An electron and a repulsive charge in a hard sphere with an electric field

In atomic units and without spin, H = ½p² + 1/r + 0.6z in the continuum ball r < 3, with ψ = 0 at its wall. Enclose E, the lowest level with L_z = 0. Levels are counted within that sector.

Bounds are rounded outwards (lower ones and floors down, upper ones up). Gaps come from the printed numbers.

Split off U = 0.6z, which is at least −1.8 in the ball. The rest separates, and local energies bound its first levels:
level | orbital | at least | with U = −1.8
1 | 1s | 1.279 | −0.521
2 | 2p | 1.720 | −0.080
3 | 3d | 2.382 | 0.582
4 | 2s | 3.173 | 1.373
5 | 4f | 3.214 | 1.414
6 | 3p | 4.083 | 2.283

Try f = (3 − r)Y(0, 0), where Y(ℓ, m) are normalized spherical harmonics with Condon–Shortley signs.
  zY(0, 0) = r[(√3/3)Y(1, 0)], and ⟨r⟩ = 3/2.
With ⟨½p²⟩ = 5/9 and ⟨1/r⟩ = 5/6, E ≤ 5/9 + 5/6 ≤ 1.389, and the variance is 0.9721. Temple's bound E ≥ ⟨H⟩ − variance/(ρ − ⟨H⟩) needs a floor ρ under level 2 but above ⟨H⟩, and −0.080 is too low.

To raise it, replace U by sU − 1.8(1 − s), so that every level rises with s. A floor ρ for one level then stays valid at larger s. There, each negative root of (H − ρ)v = μ(H − ρ)²v in a basis gives a floor ρ + 1/μ for one of the levels below (Lehmann). With 105 polynomials, and each s chosen beforehand from their Ritz values:
s | floor used | new floors, from level 1 | seconds, given the matrices
0.45 | 2.283 for level 6 | 0.145, 0.758, 1.402, 2.133, 2.228 | 0.004
0.8 | 2.133 for level 4 | 0.542, 1.370, 2.051 | 0.004
1 | 2.051 for level 3 | 0.747, 1.687 | 0.003
With ρ = 1.687 as the floor for level 2, the single function f gives about 1.3889 − 0.9721/0.2981, so E ≥ −1.9. Three orthogonal functions, each normalized, do better:
function | row of H | row of H² | coefficient
(3 − r)Y(0, 0) | 1.3889, −0.4410, 0.5555 | 2.9012, −3.2256, 1.6202 | 5
(3 − r)(r − 3/2)Y(0, 0) | −0.4410, 3.5000, 0.3674 | −3.2256, 19.0267, 1.6738 | 1
r(3 − r)Y(1, 0) | 0.5555, 0.3674, 1.7500 | 1.6202, 1.6738, 4.2236 | −3
That mixture has ⟨H⟩ ≈ 30.6931/35 ≈ 0.8769, ⟨H²⟩ ≈ 38.6643/35 ≈ 1.1047 and variance 0.336, so 0.46 ≤ E ≤ 0.88.

Lehmann's lower bound is Temple's for the best mixture. Here it and Ritz's upper bound use polynomials in r, x, y and z that vanish at the wall, and Δ ≈ 0.941 is the distance to level 2.
degree | functions | Lehmann from 1.687 | Ritz | gap/Δ | seconds, given the matrices
1 | 1 | −1.9 | 1.4 | 3.5 | 0.002
2 | 3 | 0.48 | 0.87 | 0.41 | 0.003
3 | 6 | 0.66 | 0.78 | 0.13 | 0.003
4 | 10 | 0.7424 | 0.7513 | 0.0095 | 0.003
5 | 15 | 0.7461 | 0.7474 | 0.0014 | 0.003
7 | 28 | 0.747063 | 0.747082 | 2.0e-5 | 0.003
9 | 45 | 0.74708033 | 0.74708046 | 1.4e-7 | 0.005
The first floor, −0.080, is below E itself.

The best function has ⟨z⟩ ≈ −1.35 (f has 0), and its largest weights are 0.5299 on Y(0, 0), 0.3980 on Y(1, 0), 0.0671 on Y(2, 0), 0.0048 on Y(3, 0) and 1.8e-4 on Y(4, 0) (uncertified).

Scaling the applied field:
factor | steps in s | level 2's floor before | after | lower | upper
0.1 | 1 | 1.540 | 1.723 | 1.27144 | 1.27145
0.3 | 1 | 1.180 | 1.738 | 1.21035 | 1.21036
0.7 | 2 | 0.460 | 1.743 | 0.97544 | 0.97545
1 | 3 | −0.080 | 1.687 | 0.74708 | 0.74709
1.3 | 4 | −0.620 | 1.583 | 0.49282 | 0.49283